Searching for the best lower bound from a fixed number of operators: 4 electrons in 4 orbitals of methyl isocyanate with its C1–N bond stretched to 2.70 Å

Methyl isocyanate (C₂H₃NO, SMILES CN=C=O, with its heavy atoms numbered from the left), with its C1–N bond stretched from 1.41 to 2.70 Å. Its heavy atoms lie in the xy plane. Bond lengths in Å: N–C3 1.19; C3–O 1.16. We keep 4 electrons in 4 localized RHF/6-31G orbitals, and freeze the other 26. Filled in the mean field: 1 = π(N–C3), 2 = πz(N–C3). Empty: 3 = σ*(C1–N), 4 = πz*(N–C3–O).

Let a_p and b_p remove an up and a down electron from orbital p, and E_pq = a_p†a_q + b_p†b_q. Then H = Σ h_pq E_pq + ½ Σ (pq|rs) (E_pq E_rs − δ_qr E_ps) is defined by these rounded integrals, with h_pq = h_qp and (pq|rs) = (qp|rs) = (rs|pq). Any others are set to zero. That can drop small repulsion integrals, apart from their mean field, which we add to h. With that and the rounding, this H is only a model of the active space. Energies are in millihartree.
h11 = −1789, h22 = −1877, h33 = −1041, h44 = −1263, h13 = 279, h24 = −181
(11|11) = 470, (11|22) = 460, (11|33) = 298, (11|44) = 411, (22|22) = 545, (22|33) = 254, (22|44) = 480, (33|33) = 526, (33|44) = 218, (44|44) = 527
(12|12) = 20, (13|13) = 73, (14|14) = 11, (23|23) = 6, (24|24) = 129, (34|34) = 4
(11|13) = −87, (11|24) = 58, (22|13) = −100, (22|24) = 70, (33|13) = 74, (33|24) = 47, (44|13) = −85, (44|24) = −26
(12|14) = 5, (12|23) = −8, (12|34) = −4, (13|24) = −21, (14|23) = −4, (14|34) = −4, (23|34) = 4

E₀ is the lowest energy of this finite-basis H for 4 electrons with total spin 0. ⟨H⟩ is linear in the moments γ_pq = ⟨E_pq⟩ and Γ(pq|rs) = ⟨E_pq E_rs⟩ − δ_qr γ_ps, the spin-free one- and two-electron reduced density matrices (RDMs). As H is real, we can take the state to be real, with γ_pq = γ_qp and Γ(pq|rs) = Γ(rs|pq) = Γ(qp|sr). Minimizing ⟨H⟩ over all values of the moments that meet a chosen set of necessary conditions is a semidefinite program, and gives a lower bound (the variational 2-RDM method, or bootstrap).

Our operators are the excitations E_pq, the triplet excitations M_pq = √6 b_p†a_q, the singlet pairs S_pq = b_q a_p + b_p a_q, the triplet pairs T_pq = √6 a_q a_p, the hole pairs S† and T†, and c_p = √2 a_p and c†. The square roots only clear fractions. Averaging a state over all directions of its spin leaves γ and Γ unchanged, so we always do so, for trial states too. Then γ and Γ determine the averages of our operators' products. Normal ordering gives
⟨E_pq†E_rs⟩ = δ_pr γ_qs + Γ(qp|rs)
⟨M_pq†M_rs⟩ = 3δ_pr γ_qs − Γ(qp|rs) − 2Γ(qs|rp)
⟨S_pq†S_rs⟩ = Γ(pr|qs) + Γ(ps|qr)
For holes, add 2δ_pq w_rs + 2δ_rs w_pq − δ_ps w_rq − δ_rq w_ps to each Γ(pq|rs), where w = δ − γ.

The N-representability conditions that we impose are:
- Sum rules, two for the number of electrons and one for the total spin: Σ γ_pp = 4, Σ_r Γ(pq|rr) = 3γ_pq and Σ_r Γ(pr|rq) = 0.
- Box bounds: 0 ≤ γ_pp ≤ 2, 0 ≤ Γ(pp|qq) ≤ 4, and any other γ is within ±1 and Γ within ±2.
- ⟨A†A⟩ ≥ 0 for each single operator A above.
- The square O†O has ⟨O†O⟩ ≥ 0 for every real combination O of the operators in a chosen basis, so that their moment matrix ⟨A†B⟩ is positive semidefinite. It has a block for each type of operator, and the constant 1 counts as type E. Complete blocks give the P (S, T), Q (S†, T†) and G (E, M) conditions.

This H is small enough to diagonalize, so we do that first. To make a trial state, we take the main kets of the exact lowest state, and optimize and round their amplitudes. This trial state, which we don't normalize, gives an upper bound. In its kets, pq creates the singlet pair a_p†b_q† + a_q†b_p†, and pp creates a_p†b_p†.
ψ = 500|11 22⟩ − 62|11 44⟩ − 62|22 33⟩ + 35|13 22⟩ − 8|11 24⟩ + 7|33 44⟩ + 6|13 24⟩ − 5|12 34⟩ − 4|22 44⟩
Its energy is U ≈ −4543.579, and its correlation energy, counted from its first ket, is 27. The orbitals hold 1.96, 1.97, 0.04 and 0.03 electrons. By the gap we mean U minus the lower bound, and by a gain or loss a rise or fall of the lower bound. We also solve with complete blocks beforehand, and use that bound and E₀ to judge our progress and decide when to stop.

We start with the operators that come nearest to annihilating ψ, those whose ⟨A†A⟩ in ψ is under 0.5 times its average over all states with this number and spin:
Block E: all but the constant, E11, E22, E31, E32, E41 and E42
Block M: all but M31, M32, M41 and M42
Block S: all but S11, S12 and S22
Block S†: all but S33†, S34† and S44†
Block T: all but T12
Block T†: all but T34†
Block c: c3, c4
Block c†: c1†, c2†
The bound is then −5055.

We may add 15 operators, and want the smallest gap. We first choose them greedily. At each step we look for single operators or small groups that would rule out the current minimizer, and shortlist them, mainly by cheap estimates that use ψ. We try each candidate by solving again, and keep the one that raises the bound most per operator. Those that we show or work through are picked afterwards: the winner, and a sample that favours large gains and violations. Choices are made before rounding, and ties or very near ties are broken arbitrarily. Gains, losses and computed bounds follow from the rounded gaps, so a very small gain or loss shows as zero. Moments, matrix entries, weights and other diagnostics are each rounded from unrounded values, so they can disagree in the last digits, or show as zero when small. Numbers are computed in floating point unless they are called proved. Proved bounds are rounded outwards, and the windows between them come from the printed numbers, as do percentages. By the minimizer we mean the optimal moments, taken near their analytic centre if they aren't unique.

The dual solution is a certificate: it writes ⟨H⟩ as the bound plus nonnegative terms, such as weighted squares. A term's slack is its value in ψ, so the slacks add up to the gap and show where the bound, or ψ, falls short. In a tight certificate, an operator's square can therefore have a large weight only if the operator nearly annihilates ψ. A certificate's split into squares isn't unique, so squares that we quote in different places can come from different splits. In tables, O combines the new operators, and perhaps some already in the basis, so that its square has a negative average at the minimizer.

Step 1. The gap is 511. We try 20 candidates, and show 10.
The off-diagonal moments that lower the minimizer's energy most, relative to ψ, are Γ(24|24) = −2 (−0.24 in ψ; coefficient 129 in ⟨H⟩, counting every term with this moment), Γ(13|13) = −2 (−0.24 in ψ; coefficient 73 in ⟨H⟩), Γ(13|24) = 2 (0.07 in ψ; coefficient −42 in ⟨H⟩) and γ13 = 0 (0.12 in ψ; coefficient 558 in ⟨H⟩).
add | O | ⟨O†O⟩ | in ψ | gain
E31, E42 | E13 + 0.5 E31 − 0.5 E42 | −3.0 | 0.74 | 424
E32, E41 | E14 − 0.5 E32 + 0.5 E41 | −3.0 | 1.0 | 49
E42 | E13 − 0.6 E42 | −1.7 | 0.68 | 305
M31 | M13 − 0.6 M31 | −5.0 | 1.3 | 160
M32 | M14 + 0.6 M32 | −5.0 | 1.9 | 81
M42 | M13 + 0.6 M42 | −5.0 | 2.1 | 264
S11 | S33 + 0.6 S11 | −3.4 | 0.88 | 158
S22 | S33 + 0.6 S22 | −3.4 | 1.5 | 252
S34† | S12† − 0.8 S34† | −5.1 | 1.1 | 31
S44† | S11† + 0.6 S44† | −3.4 | 1.4 | 253
We keep E42, which moves an electron from πz(N–C3) to πz*(N–C3–O). To see why E24 and E42 go together, note that E24|11 44⟩ = E42|11 22⟩. These kets have amplitudes −62 and 500 in ψ, so they cancel in E24 + 0.12 E42. Its square averages to 0.0035 in ψ, against 0.033 for E24 alone. The new certificate has E42 in the square of E24 − 0.33 E13 + 0.28 E42 − 0.15 E33, with weight 228, and its cross terms with E42 supply all of the coefficient 129 of Γ(24|24) in ⟨H⟩.

Step 2. The gap is 205.9. We try 19 candidates, and show 8.
Terms with most slack, taking at most one from each block: 73(2 + Γ(13|13)) has 128.
(a) The minimizer has Γ(14|14) = −2 (−0.02 in ψ; coefficient 11 in ⟨H⟩), Γ(11|11) = 1.92 and Γ(44|44) = 0.01. For O = S44 + 0.6 S11,
⟨O†O⟩ = 2Γ(44|44) + 0.72Γ(11|11) + 2.4Γ(14|14) = 0.02 + 1.38 − 4.80 = −3.40, against 1.4 in ψ.
Adding S11 would constrain Γ(13|13) and Γ(14|14), whose box-bound terms have slack 128 + 22 = 150. It gains 149.0.
(b) The minimizer has Γ(13|13) = −2 (−0.24 in ψ; coefficient 73 in ⟨H⟩), γ11 = 1.96, γ33 = 0.04, Γ(11|33) = 0.03 and Γ(13|31) = 0.03. For O = M13 − 0.6 M31,
⟨O†O⟩ = [3γ33 − 2Γ(11|33) − Γ(13|31)] + 0.36[3γ11 − 2Γ(11|33) − Γ(13|31)] + 3.6Γ(13|13) = 0.03 + 2.08 − 7.20 = −5.09, against 1.3 in ψ.
Adding M31 would constrain Γ(13|13) and Γ(14|23), whose box-bound terms have slack 128 + 16 = 144. It gains 143.9.
(c) The minimizer has Γ(23|23) = −2 (0.00 in ψ; coefficient 6 in ⟨H⟩), Γ(22|22) = 1.90 and Γ(33|33) = 0.01. For O = S33 + 0.6 S22,
⟨O†O⟩ = 2Γ(33|33) + 0.72Γ(22|22) + 2.4Γ(23|23) = 0.02 + 1.37 − 4.80 = −3.41, against 1.5 in ψ.
Adding S22 would constrain Γ(23|23), whose box-bound term has slack 12. It gains 23.7.
Gains from other candidates: E31 → 119.4; E41 → 36.5; M32 → 30.0; M42 → 25.6; S33† → 136.1.
We keep S11, which takes a singlet pair from π(N–C3). Note that S33|22 33⟩ = S11|11 22⟩. These kets have amplitudes −62 and 500 in ψ, so they cancel in S33 + 0.12 S11. Its square averages to 0.00009 in ψ, against 0.060 for S33 alone. The new certificate has S11 in the square of S33 + 0.21 S11 + 0.15 S44 + …, with weight 89, and its cross terms with S11 supply all of the coefficient 73 of Γ(13|13) in ⟨H⟩.

Step 3. The gap is 56.9. We try 17 candidates, and show 7.
Slack in each block or other part of the certificate, leaving out any that rounds to zero: box bounds 28, E 18, M 1, S 7, S† 3.
The minimizer has Γ(13|24) = 0.60 (0.07 in ψ; coefficient −42 in ⟨H⟩). For A = E13, B = E42 and C = E11,
⟨A†A⟩ = γ33 + Γ(13|31) = 0.20
⟨A†B⟩ = Γ(13|24) = 0.60, ⟨B†B⟩ = γ22 + Γ(24|42) = 1.99
⟨A†C⟩ = γ13 + Γ(11|13) = 0.61, ⟨B†C⟩ = Γ(11|24) = −0.16, ⟨C†C⟩ = γ11 + Γ(11|11) = 3.66
So O = A − 0.3B − 0.2C has ⟨O†O⟩ = −0.10, against 0.24 in ψ.
Adding E11 gains 6.5.
Other candidates:
add | O | ⟨O†O⟩ | in ψ | gain
E32 | E14 − 0.6 E32 | −1.7 | 0.70 | 27.0
M31 | M24 + 0.6 M31 | −3.6 | 2.1 | 17.9
M32 | M23 − 0.6 M32 | −5.2 | 2.1 | 33.4
S12 | S34 − 0.7 S12 | −2.7 | 0.86 | 19.9
S22 | S33 + 0.6 S22 | −3.3 | 1.5 | 23.3
S34† | S12† − 0.7 S34† | −2.7 | 0.86 | 19.7
We keep M32, which moves an electron from πz(N–C3) to σ*(C1–N) and flips its spin.

If a square averages to −v at the minimizer, forcing it up to zero should raise the bound by about kv²/2, where k is its stiffness. A new operator often gains more than that, since it allows other squares too. One extra solve gives the stiffness of every square: 1/k = gᵀ(∇²Φ)⁻¹g, where g is the gradient of that average with respect to the independent moments, and Φ = −μ Σ log det is the interior-point solver's barrier, summed over the blocks and scalar inequalities, at the central path's point with μ = gap/200. These estimates can be a poor guide, so we leave them out at steps where box bounds account for much of the gap, and out of a step's table, or its set of worked examples, if that has an estimate far above the gap.

Step 4. The gap is 23.51. We try 16 candidates, and show 8.
Slack by part: E 12.9, M 4.7, S 4.5, S† 1.4.
(a) The minimizer has Γ(24|24) = −0.45 (−0.24 in ψ; coefficient 129 in ⟨H⟩), Γ(22|22) = 1.90 (1.97 in ψ), γ22 = 1.944, γ44 = 0.06 and Γ(44|44) = 0.01. For O = S22† + 0.2 S44†,
⟨O†O⟩ = [4 − 4γ22 + 2Γ(22|22)] + 0.04[4 − 4γ44 + 2Γ(44|44)] + 0.8Γ(24|24) = 0.024 + 0.151 − 0.360 = −0.185, against 0.024 in ψ.
Adding S44† would give the enlarged matrix the lowest eigenvalue −0.19, whose eigenvector's square has stiffness 300, which suggests a gain of 5.4. It gains 8.01.
(b) The minimizer has Γ(22|44) = 0.05 (0.00 in ψ) and Γ(24|42) = 0.05. For O = M24 − 0.2 M42,
⟨O†O⟩ = [3γ44 − 2Γ(22|44) − Γ(24|42)] + 0.04[3γ22 − 2Γ(22|44) − Γ(24|42)] + 1.2Γ(24|24) = 0.03 + 0.23 − 0.54 = −0.28, against 0.037 in ψ.
Adding M42 would give eigenvalue −0.28 and stiffness 150, so we expect 5.9. It gains 11.54.
Gains from other candidates: the constant → 2.18; E11 → 2.16; E32 → 0.34; E41 → 0.37; S22 → 11.42; S33† → 0.31.
We keep M42, which moves an electron from πz(N–C3) to πz*(N–C3–O) and flips its spin. Note that M24|11 44⟩ = −M42|11 22⟩. These kets have amplitudes −62 and 500 in ψ, so they cancel in M24 − 0.12 M42. Its square averages to 0.0015 in ψ, against 0.090 for M24 alone. The new certificate has M42 in the square of M24 − 0.22 M11 − 0.17 M33 − 0.14 M42 + …, with weight 110, and its cross terms with M42 supply 91 of the coefficient 129 of Γ(24|24) in ⟨H⟩.

Steps 5 to 8, showing only what we keep:
step | gap | add | O | ⟨O†O⟩ | in ψ | gain
5 | 11.97 | E31 | E24 − 0.2 E31 + 0.1 E42 | −0.071 | 0.058 | 6.24
6 | 5.73 | S22 | S44 + 0.14 S22 + 0.1 S11 | −0.029 | 0.035 | 1.30
7 | 4.43 | E22 | E13 − 0.8 E24 + 0.2 E31 − 0.2 E42 − 0.1 E22 | −0.056 | 0.017 | 1.63
8 | 2.798 | M31 | M24 − 0.9 M13 + 0.2 M31 − 0.2 M42 | −0.21 | 0.066 | 1.254

With 8 operators added, the bound is −4545.123 and the gap is 1.544. We stop here, because the gap is already small enough. From now on we allow only 8 operators, instead of 15.

Later choices can make earlier ones redundant, so we next try swaps. We take out each of the added operators in turn, try up to 20 likely others in its place, and list the best of them. For up to seven rounds we make the best swap, unless it gains very little. After the first round, a table may show only the best swap and a random sample of the others.

Swap 1. The gap is 1.544.
Slack by part: single operators 0.06, E 0.47, M 0.45, S 0.28, S† 0.22, T 0.03, T† 0.03.
Terms with most slack: the square of M23 + 0.57 M21 − 0.14 M12 + 0.14 M14 + … with weight 7.9 has 0.27; the square of E14 + 0.62 E43 − 0.5 E34 − 0.45 E21 + … with weight 14 has 0.24.
take out | gap without it | put in | gap then
E22 | 3.56 | 1 | 1.643
E31 | 8.60 | S44† | 8.30
E42 | 8.85 | S44† | 8.48
M31 | 2.798 | S12 | 1.792
M32 | 1.549 | S44† | 0.971
M42 | 3.17 | S44† | 1.986
S11 | 27.36 | S44† | 4.19
S22 | 4.00 | S33† | 2.791
Without M32, the minimizer has Γ(22|22) = 1.943 (1.966 in ψ), γ22 = 1.965, γ44 = 0.03, Γ(24|24) = −0.25 and Γ(44|44) = 0.03. For O = S22† + 0.1 S44†,
⟨O†O⟩ = [4 − 4γ22 + 2Γ(22|22)] + 0.01[4 − 4γ44 + 2Γ(44|44)] + 0.4Γ(24|24) = 0.026 + 0.039 − 0.100 = −0.035, against 0.0026 in ψ.
We swap M32 for S44†.

Swap 2. The gap is 0.971.
take out | gap without it | put in | gap then
E22 | 3.38 | 1 | 0.976
E31 | 9.37 | M32 | 8.30
E42 | 8.83 | S12 | 8.42
M31 | 1.990 | S12 | 1.171
M42 | 2.112 | S12 | 1.303
S11 | 4.21 | 1 | 2.798
S22 | 14.23 | S33† | 1.811
S44† | 1.549 | 1 | 1.154
These swaps would gain very little, if anything, so we stop.

A greedy search favours the blocks that it has already opened. So for each block that lacks more than 4 operators at the start, we also try filling it first, and using the others only once it stops gaining. In both stages we undo any last steps that gain little per operator. These are the operators picked, with the gap after each:
Block E first: E42 → 205.9; E31 → 86.5; E41 → 52.0; E32 → 40.8; the constant → 36.1; S11 → 14.57; S22 → 2.917; S44† → 1.978.
We also try a beam search, with a tighter shortlist. It extends each basis by only its most promising candidates, and keeps the best four such bases of each size, counting those with equal gaps as one. It picks these, with the gap after each: M42 → 246.6; E31 → 66.4; S11 → 25.48; S22 → 11.25; E42 → 4.47; E22 → 2.891; M31 → 1.549; S44† → 0.971.

We can also work downwards, by completing blocks and then repeatedly dropping the new operators that the certificate needs least, until few enough are left:
blocks completed | new operators | gap with them all | left after pruning | gap
all | 23 | 0.699 | 1, E31, E42, M31, M42, S11, S22, S44† | 0.976

The best choice that we kept is E22, E31, E42, M31, M42, S11, S22 and S44†, with a gap of 0.971 against the greedy 1.544. It has 7 operators in common with the greedy choice.

Completing every block, which gives all of P, Q and G, would leave a gap of 0.699. Adding the T1 and T2 conditions as well, ⟨O†O + OO†⟩ ≥ 0 for every cubic O, would leave 0.104.

The sum-of-squares certificate for the conditions that we chose, rounded to rational numbers and verified in exact arithmetic, proves E₀ ≥ −4544.551. These are some of its main squares:
weight | operator | slack
265 | E24 + 0.13 E42 − 0.08 E13 − 0.05 E31 + … | 0.16
120 | S33 + 0.57 S13 + 0.09 S11 + … | 0.11
74 | E13 + 0.16 E33 + 0.13 E31 − 0.07 E22 + … | 0.03
50 | S44 − 0.39 S24 − 0.14 S13 + 0.12 S22 + … | 0.07
35 | M24 + 0.35 M44 − 0.19 M33 − 0.12 M42 + … | 0.08
23 | S22† + 0.41 S24† + 0.26 S11† − 0.14 S13† + … | 0.05
Since E24 puts an electron into the nearly full πz(N–C3), it nearly annihilates ψ, and its square averages to only 0.033 there.

With the trial state, we have proved −4544.551 ≤ E₀ ≤ −4543.579, a window of 0.972, or 3.6% of ψ's correlation energy. Our earlier diagonalization gave E₀ ≈ −4543.664, so the lower bound is off by 0.887 and the upper by 0.085.